Relaxation rate of a birth–death process with cooperatively repressed production

A count n = 0, 1, 2, … rises by one at rate b(n) = 8n/(n + 5) + 20/(n² + 4) (saturating self-activation + cooperatively repressed production) and falls by one at rate d(n) = 3n (decay). Bound the generator's gap Δ, with no cut-off on n.

Bounds are rounded outwards (lower ones down, upper ones up), and the constant B in Hardy's inequality is rounded up. Percentages come from the printed bounds.

For any observable f, the differences f(n+1) − f(n) decay under a tridiagonal matrix whose row n is −d(n), a(n) = b(n) + d(n+1), −b(n+1). Constants drop out, so its lowest level is Δ. A positive trial vector with successive ratios v(n) gives Chen's Barta-type bound Δ ≥ inf κ(n), κ = a(n) − d(n)/v(n−1) − b(n+1)v(n).
With v = 1, κ = (3n⁶ + 39n⁵ + 143n⁴ + 461n³ + 1234n² + 2480n + 1600)/[(n + 6)(n + 5)(n² + 2n + 5)(n² + 4)], and runs 8/3, 149/42, 3.25, 2.98, 2.87, 2.83, …. Its least value is at n = 0, so Δ ≥ 8/3.

From π(n+1)/π(n) = b(n)/d(n+1), the equilibrium π runs 0.187, 0.311, 0.277, 0.147, 0.056, 0.017, 0.0044, …, with median 2. Hardy's inequality gives Δ ≥ 1/(4B), where B is the largest product of a tail's probability and the resistance Σ1/(πb) between it and the median. From the unrounded π, the largest on each side are 0.187 × 1.67 for n ≤ 0 and 0.0782 × 2.25 for n ≥ 4. So Δ ≥ 1/(4 × 0.313) ≥ 0.798.

To force κ ≥ x, take p(n) = b(n+1)v(n) from the pivots p(n) = a(n) − x − b(n)d(n)/p(n−1):
n | b | d | a | p at x = 3.15, rounded down | at 3.17, up
0 | 5 | 0 | 8 | 4.85 | 4.83
1 | 16/3 | 3 | 34/3 | 4.88 | 4.86
2 | 67/14 | 6 | 193/14 | 4.75 | 4.71
3 | 59/13 | 9 | 215/13 | 4.78 | 4.7
4 | 41/9 | 12 | 176/9 | 4.96 | 4.76
5 | 136/29 | 15 | 658/29 | 5.35 | 4.75
6 | 107/22 | 18 | 569/22 | 6.35 | 4.27
7 | 802/159 | 21 | 4618/159 | – | 1.07
8 | 1153/221 | 24 | 7120/221 | – | −87.9
As p(6) ≥ (5/4)b(7), continue with v = 5/4. Then κ(7 + j) − 3.15 ≥ (12j⁷ + 701j⁶ + 17467j⁵ + 240051j⁴ + 1962293j³ + 9532284j² + 25478288j + 28926784)/[20(j + 12)(j + 13)(j² + 16j + 68)(j² + 14j + 53)] ≥ 0, so Δ ≥ 3.15. The pivot −87.9 shows that a finite block has a level at or below 3.17, so Δ ≤ 3.17.

The same two tests, with x optimized:
pivots kept | tail v | Δ ≥ | Δ ≤ | width over the best upper bound | seconds
2 | 21/20 | 3.065 | 5.34 | 72% | 0.3
3 | 21/20 | 3.147 | 4.17 | 32% | 0.4
5 | 21/20 | 3.1558 | 3.34 | 5.8% | 0.4
7 | 21/20 | 3.16018 | 3.181 | 0.66% | 0.4
9 | 51/50 | 3.16098 | 3.1623 | 0.042% | 0.4
10 | 51/50 | 3.16099 | 3.16128 | 0.0092% | 0.3
12 | 51/50 | 3.16099 | 3.16101 | <0.001% | 0.3

So 3.16099 ≤ Δ ≤ 3.16101, a width of under 0.001% of the upper bound. Hardy reaches 25% of that bound, and v = 1 reaches 84%. The test function n has ⟨b⟩/Var n ≈ 4.95/1.56, about 1.00 times that bound (uncertified).